Certifying the spin gap of an acyclic C₁₂H₁₄ hydrocarbon in the Pariser–Parr–Pople model

The molecule is C₁₂H₁₄, with the SMILES C=CC=CC(=C)C=C(C=C)C=C. Its 12 carbons, numbered in that order, have one π orbital each, and the 11 bonds are 1–2–3–4–5–6, 7–8–9–10, 11–12, 5–7 and 8–11. The Hamiltonian is H = −Σ tᵢⱼhᵢⱼ + U Σ nᵢ↑nᵢ↓ + Σ Vᵢⱼ(nᵢ − 1)(nⱼ − 1), where hᵢⱼ = Σσ (c†ᵢσ cⱼσ + h.c.) hops along a bond. The hopping tᵢⱼ is 2.2 eV on 2–3, 4–5, 5–7, 8–9 and 8–11, and 2.6 eV on the other bonds, with U = 11.26 eV. The geometry is idealized as flat, with bonds of 1.4 Å and 120° angles; 1–2–3–4, 2–3–4–5, 3–4–5–7, 4–5–7–8, 5–7–8–9, 11–8–9–10 and 7–8–11–12 are trans. The last sum has each pair of atoms once. At r Å apart, Vᵢⱼ is Ohno's form U/√(1 + (Ur/14.4)²) rounded to 0.01 eV, which at the shortest distances gives 7.59 eV at 1.40 Å, 5.25 eV at 2.425 Å and 4.68 eV at 2.80 Å.

For 12 π electrons in this finite lattice model, E(S) is the lowest energy with total spin S. Which spin lies lowest, and by how much?

Bounds are rounded outwards (lower ones down, upper ones up). Gaps and percentages come from the rounded numbers.

The Hückel levels are ±5.031, ±4.245, ±3.313, ±2.600, ±1.618 and ±1.038 eV, so 12 free electrons close a shell below a gap of 2.076 eV. Atom by atom, the frontier orbitals are (0.26, 0.10, −0.26, −0.19, 0.22, 0.54, −0.35, −0.32, 0.13, 0.33, 0.13, 0.33) at −1.038 eV and (0.26, −0.10, −0.26, 0.19, 0.22, −0.54, 0.35, −0.32, −0.13, 0.33, −0.13, 0.33) at 1.038 eV. Atoms 1, 3, 5, 8, 10 and 12 form one sublattice, against six in the other, so Ovchinnikov's rule suggests S = 0. The table has the first four of the seven possible spins.

S | multiplets | free electrons | E(S) ≤ (Lanczos vector)
0 | 226,512 | −35.69 | −25.592
1 | 382,239 | −33.61 | −23.696
2 | 196,625 | −30.38 | −21.235
3 | 44,044 | −25.18 | −17.496

The trial states suggest Δ = E(1) − E(0) ≈ 1.896 eV, but a positive lower bound on Δ needs a lower bound on E(1) above −25.592 eV. We minimize ⟨H⟩ over moments for which ⟨A†B⟩ is a positive semidefinite matrix, and verify the dual solution in interval arithmetic. The sector enters as ⟨A†Z⟩ = 0 for Z = Σnᵢ − 12 and the total Sᶻ − S and S⁺, which annihilate a multiplet's top state. Moments are averaged over particle–hole conjugation. Rung 0 draws A and B from 1, cᵢσ, nᵢ, nᵢ↑nᵢ↓, cᵢ↑cᵢ↓ and the spins Sᵢ, and each later rung adds a family, all together with adjoints, spin-rotated images and i ↔ j.

rung | added | moments | seconds | E(0) ≥ | E(1) ≥ | Δ ≥ | Δ ≤
0 | – | 312 and 552 | 0.6 | −35.690 | −33.615 | −8.023 | 11.994
1 | nᵢ↓cᵢ↑ on the 12 atoms | 408 and 750 | 0.9 | −29.287 | −28.074 | −2.482 | 5.591
2 | c†ᵢσ cⱼσ′ and cᵢσ cⱼσ′ on the 11 bonds | 812 and 1735 | 5.6 | −26.301 | −24.876 | 0.716 | 2.605
3 | Sᶻᵢcⱼ↑ + S⁻ᵢcⱼ↓ on the 11 bonds | 1118 and 2347 | 12 | −26.106 | −24.561 | 1.031 | 2.410
4 | nᵢcⱼ↑ on the 11 bonds | 1596 and 3315 | 28 | −25.908 | −24.349 | 1.243 | 2.212

Rung 2 is the first to prove Δ > 0, and the last bracket is 51% as wide as the expected gap. For the other spins, rung 2 without the condition on S⁺ gives E(S) ≥ −22.113 eV for all S ≥ 2. So the ground state is a singlet, as the sublattice count suggested, and these bounds put every other spin at least 1.243 eV higher. The differences of each rung's two lower bounds, 1.213, 1.425, 1.545 and 1.559 eV from rung 1 on, are only estimates. At rung 2, a rotation-invariant mixture with only ⟨S²⟩ ≥ 2 has 812 moments and gives E(1) ≥ −25.936 eV, a loss of 1.060 eV. Keeping Sᶻ = 1 but dropping the condition on S⁺ gives −24.904 eV, a loss of 0.028 eV.

Some uncertified moments at rung 4, beside the trial states', are:

moment | S = 0, optimum | S = 0, trial | S = 1, optimum | S = 1, trial
⟨Sᶻ₁⟩ | 0.000 | 0.000 | 0.107 | 0.060
⟨Sᶻ₂⟩ | 0.000 | 0.000 | 0.0002 | −0.009
⟨Sᶻ₃⟩ | 0.000 | 0.000 | 0.088 | 0.067
⟨Sᶻ₄⟩ | 0.000 | 0.000 | 0.060 | 0.025
⟨Sᶻ₅⟩ | 0.000 | 0.000 | 0.012 | 0.017
⟨Sᶻ₆⟩ | 0.000 | 0.000 | 0.296 | 0.308
⟨Sᶻ₇⟩ | 0.000 | 0.000 | 0.124 | 0.146
⟨Sᶻ₈⟩ | 0.000 | 0.000 | 0.102 | 0.152
⟨h₁₂⟩ | 1.744 | 1.771 | 1.571 | 1.688
⟨h₂₃⟩ | 0.701 | 0.657 | 0.888 | 0.762
⟨h₃₄⟩ | 1.654 | 1.683 | 1.362 | 1.483
⟨h₄₅⟩ | 0.697 | 0.635 | 0.918 | 0.808
⟨h₅₆⟩ | 1.583 | 1.661 | 1.129 | 1.096
⟨h₅₇⟩ | 0.756 | 0.661 | 1.024 | 1.090
⟨h₇₈⟩ | 1.535 | 1.590 | 1.106 | 0.936
⟨h₈₉⟩ | 0.694 | 0.636 | 0.866 | 0.862
electrons per orbital at −1.618 | 1.903 | 1.904 | 1.764 | 1.763
electrons per orbital at −1.038 | 1.849 | 1.868 | 1.187 | 1.194
electrons per orbital at 1.038 | 0.151 | 0.132 | 0.813 | 0.805
electrons per orbital at 1.618 | 0.097 | 0.096 | 0.236 | 0.237